Raising a lower bound with T1 and T2 operators, a few at a time: one C–C π bond and one C–H σ bond of 1,4-cyclohexadiene with its C5–H12 bond stretched to 2.00 Å

1,4-cyclohexadiene (C₆H₈, SMILES C1=CCC=CC1, with its heavy atoms numbered from the left), with its C5–H12 bond stretched from 1.08 to 2.00 Å. Bond lengths in Å: C4–C5 1.32. We keep 4 electrons in 4 atom-centred combinations of RHF/6-31G orbitals, and freeze the other 40. They are 1 = p(C4), 2 = p(C5), 3 = sp(C5→H12), 4 = s(H12).

Let a_p and b_p remove an up and a down electron from orbital p, and E_pq = a_p†a_q + b_p†b_q. Then H = Σ h_pq E_pq + ½ Σ (pq|rs) (E_pq E_rs − δ_qr E_ps) is defined by these rounded integrals, with h_pq = h_qp and (pq|rs) = (qp|rs) = (rs|pq). Any others are set to zero. That can drop small repulsion integrals, apart from their mean field, which we add to h. With that and the rounding, this H is only a model of the active space. Energies are in millihartree.
h11 = −1143, h22 = −1408, h33 = −1522, h44 = −1188, h12 = −151, h34 = −101
(11|11) = 613, (11|22) = 334, (11|33) = 310, (11|44) = 183, (22|22) = 618, (22|33) = 556, (22|44) = 256, (33|33) = 663, (33|44) = 318, (44|44) = 634
(12|12) = 6, (13|13) = 2, (23|23) = 46, (34|34) = 9
(11|12) = −12, (11|34) = −9, (22|12) = −12, (22|34) = −20, (33|12) = −14, (33|34) = −16, (44|12) = −2, (44|34) = −8
(13|23) = −4

E₀ is the lowest energy of this finite-basis H for 4 electrons with total spin 0. ⟨H⟩ is linear in the moments γ_pq = ⟨E_pq⟩ and Γ(pq|rs) = ⟨E_pq E_rs⟩ − δ_qr γ_ps, the spin-free one- and two-electron reduced density matrices (RDMs). As H is real, we can take the state to be real, with γ_pq = γ_qp and Γ(pq|rs) = Γ(rs|pq) = Γ(qp|sr). Minimizing ⟨H⟩ over all values of the moments that meet a chosen set of necessary conditions is a semidefinite program, and gives a lower bound (the variational 2-RDM method, or bootstrap).

Our operators are the excitations E_pq, the triplet excitations M_pq = √6 b_p†a_q, the singlet pairs S_pq = b_q a_p + b_p a_q, the triplet pairs T_pq = √6 a_q a_p, the hole pairs S† and T†, and c_p = √2 a_p and c†. The square roots only clear fractions. Averaging a state over all directions of its spin leaves γ and Γ unchanged, so we always do so, for trial states too. Then γ and Γ determine the averages of our operators' products, through ⟨a_p†a_q⟩ = γ_pq/2, ⟨a_p†b_r†b_s a_q⟩ = [2Γ(pq|rs) + Γ(ps|rq)]/6 and ⟨a_p†a_r†a_s a_q⟩ = [Γ(pq|rs) − Γ(ps|rq)]/6, and the same with a and b exchanged.

The N-representability conditions that we impose are:
- Sum rules, two for the number of electrons and one for the total spin: Σ γ_pp = 4, Σ_r Γ(pq|rr) = 3γ_pq and Σ_r Γ(pr|rq) = 0.
- The square O†O has ⟨O†O⟩ ≥ 0 for every real combination O of the operators in a chosen basis, so that their moment matrix ⟨A†B⟩ is positive semidefinite. It has a block for each type of operator, and the constant 1 counts as type E. Complete blocks give the P (S, T), Q (S†, T†) and G (E, M) conditions.

For a cubic operator O, the three-body terms cancel in the anticommutator {O†, O} = O†O + OO†, which we take as its square. So ⟨{O†, O}⟩ ≥ 0 is one more condition on the same moments (Erdahl). Cubic operators in the basis get blocks of their own, with entries ⟨{A†, B}⟩. The blocks Ec and Ma hold the products E_pq c_r (spin 1/2) and M_pq a_r (spin 3/2), and if complete they give the T2 condition. Sc and Ta hold S_pq c_r (spin 1/2) and T_pq a_r (spin 3/2), and give T1. Not all are independent, as S_pq c_r + S_qr c_p + S_rp c_q = 0.

This H is small enough to diagonalize, so we do that first. To make a trial state, we take the main kets of the exact lowest state, and optimize and round their amplitudes. This trial state, which we don't normalize, gives an upper bound. In its kets, pq creates the singlet pair a_p†b_q† + a_q†b_p†, and pp creates a_p†b_p†.
ψ = 100|12 34⟩ + 66|11 34⟩ + 63|22 34⟩ + 61|12 44⟩ + 49|12 33⟩ + 48|22 44⟩ + 40|11 33⟩ + 35|11 44⟩ + 29|22 33⟩ + 10|14 23⟩ − 2|11 22⟩ − 2|33 44⟩
Its energy is U ≈ −3721.701, and its correlation energy, counted from the determinant of its most occupied natural orbitals, is 74. The orbitals hold 1.01, 0.99, 0.95 and 1.05 electrons. By the gap we mean U minus the lower bound, and by a gain or loss a rise or fall of the lower bound. We also use E₀ to judge our progress and decide when to stop.

We start with every linear and quadratic operator in the basis. The bound is then −3724.207.

At each step we look for single operators or small groups that would rule out the current minimizer, and shortlist them, mainly by cheap estimates that use ψ. We try each candidate by solving again, and keep the one that raises the bound most per operator. Those that we show or work through are picked afterwards: the winner, and a sample that favours large gains and violations. Choices are made before rounding, and ties or very near ties are broken arbitrarily. Gains, losses and computed bounds follow from the rounded gaps, so a very small gain or loss shows as zero. Moments, matrix entries, weights and other diagnostics are each rounded from unrounded values, so they can disagree in the last digits, or show as zero when small. Numbers are computed in floating point unless they are called proved. Proved bounds are rounded outwards, and the windows between them come from the printed numbers, as do percentages. By the minimizer we mean the optimal moments, taken near their analytic centre if they aren't unique.

The dual solution is a certificate: it writes ⟨H⟩ as the bound plus nonnegative terms, such as weighted squares. A term's slack is its value in ψ, so the slacks add up to the gap and show where the bound, or ψ, falls short. In a tight certificate, an operator's square can therefore have a large weight only if the operator nearly annihilates ψ. A certificate's split into squares isn't unique, so squares that we quote in different places can come from different splits. If a square averages to −v at the minimizer, forcing it up to zero should raise the bound by about kv²/2, where k is its stiffness. A new operator often gains more than that, since it allows other squares too. One extra solve gives the stiffness of every square: 1/k = gᵀ(∇²Φ)⁻¹g, where g is the gradient of that average with respect to the independent moments, and Φ = −μ Σ log det is the interior-point solver's barrier, summed over the blocks and scalar inequalities, at the central path's point with μ = gap/200.

Step 1. The gap is 2.506. We try 22 candidates, and show 10.
Terms with most slack, taking at most one from each block: the square of E32 − 0.99 E14 + 0.94 E41 − 0.89 E23 + … with weight 7.9 has 0.9; the square of T12 − 0.1 T34 with weight 29 has 0.24; the square of T34† − 0.1 T12† with weight 29 has 0.24.
(a) The minimizer has Γ(23|32) = −0.557 (−0.533 in ψ; coefficient 46 in ⟨H⟩, counting every term with this moment). For A = E23c4, B = E14c4 and C = E24c3,
⟨{A†, A}⟩ = 2γ22 − Γ(22|44) + 2Γ(23|32) + Γ(33|44) = 0.545
⟨{A†, B}⟩ = Γ(14|32) = −0.408, ⟨{B†, B}⟩ = γ11 − Γ(11|44) + Γ(44|44) = 0.28
⟨{A†, C}⟩ = −γ22 − Γ(23|32) − Γ(24|42) + Γ(34|43) = 0.747, ⟨{B†, C}⟩ = −Γ(12|34) − Γ(14|32) = −0.49, ⟨{C†, C}⟩ = 2γ22 − Γ(22|33) + 2Γ(24|42) + Γ(33|44) = 0.95
So O = A + 0.5B − 0.5C has ⟨{O†, O}⟩ = −0.058, against 0.0031 in ψ.
Adding E14c4, E23c4 and E24c3 would give the enlarged matrix the lowest eigenvalue −0.039, whose eigenvector's square has stiffness 2000, which suggests a gain of 1.5. They gain 1.285, though none of them helps alone.
(b) The minimizer has Γ(23|32) = −0.557 (−0.533 in ψ; coefficient 46 in ⟨H⟩), γ33 = 0.949, Γ(11|22) = 0.689, Γ(11|33) = 0.987, Γ(12|21) = 0.689, Γ(13|31) = −0.393 and Γ(22|33) = 0.912. For O = E32c1 − 0.7 E31c2,
⟨{O†, O}⟩ = [2γ33 + Γ(11|22) − Γ(11|33) + 2Γ(23|32)] + 0.49[2γ33 + Γ(11|22) + 2Γ(13|31) − Γ(22|33)] − 1.4[Γ(12|21) − γ33 − Γ(13|31) − Γ(23|32)] = 0.486 + 0.436 − 0.966 = −0.044, against 0.017 in ψ.
Adding E31c2 and E32c1 would give eigenvalue −0.029 and stiffness 2600, so we expect 1.1. They gain 0.631, though neither helps alone.
Gains from other candidates: M11a2 and M32a3 → 0.511; M11a2, M41a3 and M42a4 → 1.104; M11a3 and M22a3 → 0.623; M22a3 and M43a4 → 0.623; S12c4 and S14c2 → 0.623; S12c4 and S24c1 → 0.623; S13c2, S22c4 and S23c1 → 1.241; S13c4, S14c3 and S44c2 → 1.104.
We keep E14c4, E23c4 and E24c3. To see why E23c4 and E24c3 go together, note that E23c4|12 34⟩ = E24c3|12 34⟩ and E23c4|14 23⟩ = −2 E24c3|12 34⟩. In ψ, |12 34⟩ and |14 23⟩ have amplitudes 100 and 10, so they cancel in E23c4 − 0.8 E24c3. Its square averages to 0.014 in ψ, against 0.59 for E23c4 alone. The new certificate has E24c3 in the square of E23c4 + 0.58 E14c4 − 0.48 E24c3, with weight 44, and its cross terms with E24c3 supply 43 of the coefficient 46 of Γ(23|32) in ⟨H⟩.

Step 2. The gap is 1.221. We try 34 candidates, and show 11.
Terms with most slack: the square of E22 + 0.85 E33 − 0.38 E21 − 1.6 + … with weight 167 has 0.28; the square of M13 + 0.9 M42 − 0.79 M24 + 0.78 M23 + … with weight 1.9 has 0.18.
(a) The minimizer has Γ(11|22) = 0.678 (0.683 in ψ) and Γ(11|12) = 0.4646 (0.4668 in ψ; coefficient −24 in ⟨H⟩). For A = S22c1, B = S11c2 and C = S23c4,
⟨{A†, A}⟩ = 8 − 4γ11 − 8γ22 + 4Γ(11|22) + 4Γ(22|22) = 0.001
⟨{A†, B}⟩ = 4γ12 − 4Γ(11|12) − 4Γ(12|22) = 0.007, ⟨{B†, B}⟩ = 8 − 8γ11 − 4γ22 + 4Γ(11|11) + 4Γ(11|22) = 0.000
⟨{A†, C}⟩ = 2Γ(14|23) = 0.06, ⟨{B†, C}⟩ = −2Γ(13|14) = −0.01, ⟨{C†, C}⟩ = 4 − 2γ22 − 2γ33 − 2γ44 + 2Γ(22|33) + Γ(22|44) + 2Γ(23|32) + Γ(33|44) = 0.59
So O = A − 0.7B − 0.1C has ⟨{O†, O}⟩ = −0.016, against 0.0036 in ψ.
Adding S11c2, S22c1 and S23c4 would give eigenvalue −0.013 and stiffness 3500, so we expect 0.30. They gain 0.224, and separately they gain 0.008, 0.000 and 0.000.
(b) The minimizer has γ44 = 1.058 (1.052 in ψ) and Γ(34|44) = 0.479 (0.475 in ψ; coefficient −16 in ⟨H⟩). For A = S44c3, B = S33c4 and C = S12c4,
⟨{A†, A}⟩ = 8 − 4γ33 − 8γ44 + 4Γ(33|44) + 4Γ(44|44) = 0.001
⟨{A†, B}⟩ = 4γ34 − 4Γ(33|34) − 4Γ(34|44) = −0.008, ⟨{B†, B}⟩ = 8 − 8γ33 − 4γ44 + 4Γ(33|33) + 4Γ(33|44) = −0.001
⟨{A†, C}⟩ = −2Γ(13|24) − 2Γ(14|23) = −0.14, ⟨{B†, C}⟩ = 4Γ(13|23) = −0.03, ⟨{C†, C}⟩ = 4 − 2γ11 − 2γ22 − 2γ44 + 2Γ(11|22) + Γ(11|44) + 2Γ(12|21) + Γ(22|44) = 2.71
So O = A + 0.8B + 0.1C has ⟨{O†, O}⟩ = −0.018, against 0.020 in ψ.
Adding S12c4, S33c4 and S44c3 would give eigenvalue −0.013 and stiffness 2800, so we expect 0.24. They gain 0.338, and separately they gain 0.000, 0.007 and 0.000.
Gains from other candidates: E13c4 → 0.049; E14c3 → 0.045; E24c4 → 0.040; E31c3 → 0.112; E32c4 → 0.019; E41c4 → 0.104; M11a3, M31a2 and M41a2 → 0.334; M13a4, M23a4 and M31a3 → 0.226; S11c2 → 0.008.
We keep S12c4, S33c4 and S44c3. Note that S44c3|33 44⟩ = S12c4|12 34⟩. These kets have amplitudes −2 and 100 in ψ, so they cancel in S44c3 + 0.02 S12c4. Its square averages to 0.00028 in ψ, against 0.00090 for S44c3 alone. The new certificate has S12c4 in the square of S44c3 + 0.23 S33c4 + 0.03 S12c4, with weight 52.

Step 3. The gap is 0.883. We try 33 candidates, and show 8.
Slack in each block or other part of the certificate, leaving out any that rounds to zero: E 0.52, M 0.07, S 0.14, S† 0.05, Ec 0.06, Sc 0.04.
The minimizer has γ44 = 1.057 (1.052 in ψ) and Γ(14|23) = 0.019 (0.009 in ψ; coefficient 0 in ⟨H⟩). For A = S44c3, B = S24c1 and C = S12c4,
⟨{A†, A}⟩ = 8 − 4γ33 − 8γ44 + 4Γ(33|44) + 4Γ(44|44) = 0.0025
⟨{A†, B}⟩ = 2Γ(13|24) = 0.0430, ⟨{B†, B}⟩ = 4 − 2γ11 − 2γ22 − 2γ44 + Γ(11|22) + Γ(11|44) + 2Γ(22|44) + 2Γ(24|42) = 0.8427
⟨{A†, C}⟩ = −2Γ(13|24) − 2Γ(14|23) = −0.0806, ⟨{B†, C}⟩ = −2 + γ11 + γ22 + γ44 − Γ(11|22) − Γ(12|21) + Γ(14|41) − Γ(22|44) − Γ(24|42) = −1.5107, ⟨{C†, C}⟩ = 4 − 2γ11 − 2γ22 − 2γ44 + 2Γ(11|22) + Γ(11|44) + 2Γ(12|21) + Γ(22|44) = 2.714
So O = A + 0.57B + 0.35C has ⟨{O†, O}⟩ = −0.0014, against 0.0029 in ψ.
Adding S24c1 would give eigenvalue −0.0011 and stiffness 1300, so we expect 0.001. It gains 0.000.
Other candidates:
add | lowest eigenvector of the enlarged matrix | eigenvalue −v | eigenvector's square in ψ | k | kv²/2 | gain
E13c3, E14c3 | 0.8 E14c4 − 0.5 E13c3 + 0.3 E23c4 − 0.09 E14c3 + … | −0.0024 | 0.00046 | 21000 | 0.060 | 0.066
E13c4 | 0.8 E23c4 + 0.5 E14c4 − 0.4 E24c3 − 0.03 E13c4 | −0.00067 | 0.00059 | 260000 | 0.058 | 0.036
E14c3 | 0.8 E23c4 + 0.5 E14c4 − 0.4 E24c3 − 0.03 E14c3 | −0.00054 | 0.00055 | 400000 | 0.058 | 0.030
E23c3 | 0.8 E23c4 + 0.5 E14c4 − 0.4 E24c3 + 0.05 E23c3 | −0.00064 | 0.00059 | 340000 | 0.070 | 0.036
M31a3, M31a4, M32a4, M41a3, M42a3 | 0.7 M32a4 + 0.4 M41a3 + 0.4 M42a3 + 0.4 M31a4 + … | −0.011 | 0.0010 | 2000 | 0.12 | 0.150
S11c3, S11c4, S13c2, S22c3, S23c1 | 0.5 S23c1 + 0.5 S11c3 − 0.4 S33c4 − 0.4 S22c3 + … | −0.015 | 0.0012 | 300 | 0.034 | 0.238
S33c1, S33c2, S34c2, S44c1, S44c2 | 0.6 S33c1 + 0.4 S44c2 − 0.4 S44c1 − 0.4 S33c2 + … | −0.014 | 0.0014 | 1200 | 0.12 | 0.158
We keep S11c3, S11c4, S13c2, S22c3 and S23c1. Note that (S22c3)†|11 34⟩ = (S11c3)†|22 34⟩. These kets have amplitudes 66 and 63 in ψ, so they cancel in the adjoint of S22c3 − S11c3. Its square averages to 0.035 in ψ, against 1.2 for S22c3 alone. The new certificate has S11c3 in the square of S11c3 − 0.82 S22c3 − 0.21 S12c4 + 0.09 S23c1 + …, with weight 31, and its cross terms with S11c3 supply −11 of the coefficient −28 of Γ(12|33) in ⟨H⟩.

Step 4. The gap is 0.645. We try 28 candidates, and show 9.
(a) The minimizer has Γ(23|23) = −0.0080 (−0.0049 in ψ; coefficient 46 in ⟨H⟩) and Γ(12|43) = 0.726 (0.738 in ψ; coefficient 0 in ⟨H⟩). For A = S33c4, B = S22c4, C = S11c4 and D = S23c1,
⟨{A†, A}⟩ = 8 − 8γ33 − 4γ44 + 4Γ(33|33) + 4Γ(33|44) = 0.0017
⟨{A†, B}⟩ = 4Γ(23|23) = −0.0318, ⟨{B†, B}⟩ = 8 − 8γ22 − 4γ44 + 4Γ(22|22) + 4Γ(22|44) = 1.393
⟨{A†, C}⟩ = 4Γ(13|13) = −0.0131, ⟨{B†, C}⟩ = 4Γ(12|12) = 1.245, ⟨{C†, C}⟩ = 8 − 8γ11 − 4γ44 + 4Γ(11|11) + 4Γ(11|44) = 1.147
⟨{A†, D}⟩ = 2Γ(14|23) = 0.022, ⟨{B†, D}⟩ = 2Γ(14|32) = −0.803, ⟨{C†, D}⟩ = −2Γ(12|43) − 2Γ(13|42) = −0.671, ⟨{D†, D}⟩ = 4 − 2γ11 − 2γ22 − 2γ33 + Γ(11|22) + Γ(11|33) + 2Γ(22|33) + 2Γ(23|32) = 0.53
So O = A + 0.7B − 0.6C + 0.3D has ⟨{O†, O}⟩ = −0.012, against 0.0025 in ψ.
Adding S22c4 would give eigenvalue −0.0082 and stiffness 2000, so we expect 0.067. It gains 0.119.
(b) The minimizer has Γ(11|33) = 0.985 (0.980 in ψ). For A = M13a4 and B = M11a2,
⟨{A†, A}⟩ = 3γ11 − 2Γ(11|33) − 2Γ(11|44) − Γ(13|31) − Γ(14|41) + Γ(33|44) − Γ(34|43) = −0.0012
⟨{A†, B}⟩ = Γ(13|24) − Γ(14|23) = 0.0044, ⟨{B†, B}⟩ = 3γ11 − 3Γ(11|11) − Γ(11|22) − 2Γ(12|21) = 0.019
So O = A − 0.2B has ⟨{O†, O}⟩ = −0.0022, against 0 in ψ.
Adding M11a2 and M13a4 would give eigenvalue −0.0022 and stiffness 65000, so we expect 0.16. They gain 0.075, and separately they gain 0.000 and 0.032.
(c) The minimizer has Γ(11|33) = 0.985 (0.980 in ψ) and Γ(14|42) = −0.480 (−0.485 in ψ; coefficient 0 in ⟨H⟩). For A = M13a4 and B = M23a4,
⟨{A†, A}⟩ = 3γ11 − 2Γ(11|33) − 2Γ(11|44) − Γ(13|31) − Γ(14|41) + Γ(33|44) − Γ(34|43) = −0.0012
⟨{A†, B}⟩ = 3γ12 − 2Γ(12|33) − 2Γ(12|44) − Γ(13|32) − Γ(14|42) = −0.0050, ⟨{B†, B}⟩ = 3γ22 − 2Γ(22|33) − 2Γ(22|44) − Γ(23|32) − Γ(24|42) + Γ(33|44) − Γ(34|43) = 0.004
So O = A + 0.6B has ⟨{O†, O}⟩ = −0.0058, against 0.00092 in ψ.
Adding M13a4 and M23a4 would give eigenvalue −0.0044 and stiffness 12000, so we expect 0.12. They gain 0.089, and separately they gain 0.032 and 0.000.
Gains from other candidates: E14c3 → 0.005; E23c3 → 0.008; E31c3 → 0.005; M13a4 and M32a3 → 0.058; S11c2 → 0.032; S14c2 → 0.074.
We keep S22c4, which takes three electrons from p(C5) and s(H12). Note that (S23c1)†|12 44⟩ = −0.5 (S22c4)†|11 34⟩. These kets have amplitudes 61 and 66 in ψ, so they cancel in the adjoint of S23c1 + 0.46 S22c4. Its square averages to 0.091 in ψ, against 0.53 for S23c1 alone. The new certificate has S22c4 in the square of S23c1 − 0.89 S11c3 + 0.66 S22c3 + 0.63 S22c4 + …, with weight 13, and its cross terms with S22c4 supply −43 of the coefficient −202 of γ34 in ⟨H⟩.

Step 5. The gap is 0.526. We try 18 candidates, and show 9.
Terms with most slack: the square of E33 + 0.4 E22 + 0.31 E43 − 1.42 + … with weight 287 has 0.26; the square of S23 + 0.81 S14 − 0.77 S13 − 0.75 S24 with weight 8.3 has 0.09.
add | eigenvector | −v | in ψ | k | kv²/2 | gain
M11a2, M13a4 | M13a4 − 0.2 M11a2 | −0.0019 | <0.00001 | 62000 | 0.11 | 0.056
M11a3, M11a4, M12a3, M21a3, M43a4 | 0.7 M43a4 − 0.6 M21a3 − 0.5 M12a3 − 0.1 M11a4 + … | −0.0024 | 0.0010 | 7400 | 0.021 | 0.019
M11a4, M12a3, M21a3, M43a4 | 0.7 M21a3 + 0.6 M12a3 − 0.4 M43a4 + 0.1 M11a4 | −0.00029 | 0.0017 | 10000 | <0.001 | 0.001
M13a4 | M13a4 | −0.0010 | 0.00067 | 75000 | 0.038 | 0.018
M21a2, M31a3, M32a4 | M21a2 + 0.2 M32a4 − 0.2 M31a3 | −0.0011 | 0.00073 | 35000 | 0.021 | 0.020
M31a3, M31a4, M32a3, M32a4, M41a3 | 0.8 M41a3 + 0.6 M31a4 − 0.2 M31a3 + 0.1 M32a3 + … | −0.0064 | 0.00050 | 7500 | 0.15 | 0.192
S13c4, S33c1, S33c2, S34c2, S44c2 | 0.7 S44c2 − 0.6 S33c2 + 0.2 S13c4 − 0.1 S34c2 + … | −0.0082 | 0.00075 | 4900 | 0.16 | 0.200
S14c2 | 0.7 S14c2 + 0.5 S22c4 − 0.4 S11c4 + 0.3 S12c4 + … | −0.0021 | 0.00082 | 10000 | 0.022 | 0.026
S24c1 | 0.6 S24c1 − 0.5 S22c4 + 0.5 S11c4 + 0.3 S12c4 + … | −0.0021 | 0.0010 | 10000 | 0.022 | 0.026
We keep S13c4, S33c1, S33c2, S34c2 and S44c2. The new certificate has S34c2 in the square of S44c2 − 0.82 S33c2 + 0.31 S13c4 − 0.17 S34c2 + …, with weight 27.

Step 6. The gap is 0.326. We try 13 candidates, and show 6.
Terms with most slack: the square of E33 + 0.94 E22 − 0.44 E21 − 1.48 + … with weight 79 has 0.12; the square of S14† + 0.83 S23† + 0.78 S24† + 0.75 S13† with weight 10 has 0.11.
Gains from some candidates: M11a2 and M13a4 → 0.003; M13a4, M31a4 and M32a3 → 0.002; S11c2 → 0.004; S14c3 → 0.007; S23c4 → 0.001; S34c1 → 0.007.
A larger group can help where its members can't. So when progress is slow, we may also add many of a block's operators at once, and repeatedly drop those that the certificate needs least. Of the groups along the way that are small enough for one step (never over 14) and keep over 15% of the gain that the pruning starts with, we take the one that gains most per operator. Blocks that are hardly violated or lack fewer than four operators are left out. A dash means that the operators added gain too little to be worth pruning, or that pruning left no such group.
block | lowest eigenvalue if complete | missing operators | gain from all | group left by pruning | its gain | per operator
Ec | −0.0044 | 61 | 0.219 | E11c3, E12c3, E13c2, E14c1, E21c4, E22c3, E24c2, E34c3, E44c3, E44c4 | 0.051 | 0.0051
Ma | −0.00092 | 24 | 0.025 | M13a4, M23a4, M32a3, M32a4, M41a3, M42a3 | 0.005 | 0.0008
Sc | −0.0011 | 10 | 0.025 | S11c2, S34c1 | 0.019 | 0.010
We keep S11c2 and S34c1.

Step 7. The gap is 0.307. We try 7 candidates, and show 4.
Gains from some candidates: S22c1 → 0.001; S23c4 → 0.003; S24c3 → 0.003; S44c1 → 0.003.
We again try pruning whole blocks.
block | lowest eigenvalue if complete | missing operators | gain from all | group left by pruning | its gain | per operator
Ec | −0.0045 | 61 | 0.200 | E11c3, E12c3, E13c2, E14c1, E21c4, E22c3, E24c2, E34c3, E41c1, E43c4, E44c4 | 0.083 | 0.0075
Ma | −0.0010 | 24 | 0.006 | – | – | –
Sc | −0.0012 | 8 | 0.006 | – | – | –
We keep E11c3, E12c3, E13c2, E14c1, E21c4, E22c3, E24c2, E34c3, E41c1, E43c4 and E44c4.

With 30 operators added, the bound is −3721.925 and the gap is 0.224. We stop here to keep the program small.

To judge what completing one block would gain, we can add up kv²/2 over the negative eigenvectors that it would have at the last minimizer:
block | lowest eigenvalue | Σ kv²/2 | gain
Ec | −0.0028 | 0.20 | 0.117
Ma | −0.00046 | 0.001 | 0.002
Sc | −0.00053 | 0.001 | 0.002
Ta | 0 | 0 | 0.000
Completing every cubic block would leave a gap of 0.107.

To see which of the first 6 choices still matter, we take each out of the final basis in turn:
operators | gain when added | loss if removed now
E14c4, E23c4, E24c3 | 1.285 | 0.000
S12c4, S33c4, S44c3 | 0.338 | 0.102
S11c3, S11c4, S13c2, S22c3, S23c1 | 0.238 | 0.212
S22c4 | 0.119 | 0.047
S13c4, S33c1, S33c2, S34c2, S44c2 | 0.200 | 0.069
S11c2, S34c1 | 0.019 | 0.023

A cheaper search takes the candidate with the highest score per operator at each step, without trying the others. Let −v be the lowest eigenvalue that the candidate's block would have at the minimizer, and s the average in ψ of that eigenvector's square. To offset the factors √6, we divide the violations in blocks Ma and Ta by 1.5 before comparing them. From the same start, each score picks up to 17 operators, and stops sooner if it finds no candidate that fits. These are its picks, and the gap after each:
By the violation v: S13c4, S14c3 and S44c2 → 1.402; S11c2 → 0.973; S22c1 → 0.920; S13c2, S22c4 and S23c1 → 0.755; S24c3 and S33c2 → 0.604; S33c1 and S44c1 → 0.404; S11c3, S11c4, S14c2 and S24c1 → 0.313; S44c3 → 0.306.
By the relative violation v/(v + s): M11a4 and M33a4 → 1.913; M12a3 → 1.650; M21a3 → 1.062; M31a2 → 0.796; M41a2 → 0.714; M43a4 → 0.674; M22a3 → 0.666; M21a4 → 0.550; M12a4 → 0.500; M13a4 → 0.488; M11a2 → 0.455; M31a4, M41a3 and M41a4 → 0.390; M32a3 → 0.388; M32a4 → 0.305.
By their product v²/(v + s): S13c4, S14c3 and S44c2 → 1.402; S11c2 → 0.973; S23c4, S24c3 and S44c1 → 0.759; S33c2 → 0.539; S22c1 and S33c1 → 0.485; S11c4, S13c2 and S23c1 → 0.412; S11c3, S14c2, S22c4 and S24c1 → 0.311.
By the estimate kv²/2, capped at gap × v/(v + s): M22a3 and M43a4 → 1.883; M12a4 → 1.445; M41a2 → 1.014; M31a2 → 0.857; M21a3, M21a4, M22a4 and M33a4 → 0.569; M12a3 → 0.500; S11c2 and S13c4 → 0.464; S33c1, S33c2, S34c2 and S44c2 → 0.321; S34c1 → 0.307.
The search above, which also tried larger groups, left 0.326 after 17 operators.

The sum-of-squares certificate for the conditions that we chose, rounded to rational numbers and verified in exact arithmetic, proves E₀ ≥ −3721.925. These are some of its main squares:
weight | operator | slack
44 | S12 − 0.77 S22 − 0.7 S11 − 0.11 S33 + … | 0.006
150 | E44c4 + 0.5 E34c3 + 0.32 E24c2 + 0.26 E14c1 + … | 0.085
41 | S11c2 − 0.31 S13c4 − 0.14 S34c1 − 0.08 S44c2 + … | 0.001
35 | S23c1 − 0.51 S13c2 + 0.42 S22c4 − 0.22 S11c4 + … | 0.001
24 | S13c4 + 0.62 S44c2 − 0.61 S33c2 + 0.5 S34c1 + … | 0.008
16 | S22c4 − 0.92 S11c4 − 0.5 S11c3 + 0.41 S33c4 + … | 0.005
Note that S11c4|11 34⟩ = S22c4|22 34⟩. These kets have amplitudes 66 and 63 in ψ, so they cancel in S11c4 − S22c4. Its square averages to 0.035 in ψ, against 1.2 for S11c4 alone.

With the trial state, we have proved −3721.925 ≤ E₀ ≤ −3721.700, a window of 0.225, or 0.30% of ψ's correlation energy. Our earlier diagonalization gave E₀ ≈ −3721.714, so the lower bound is off by 0.211 and the upper by 0.014.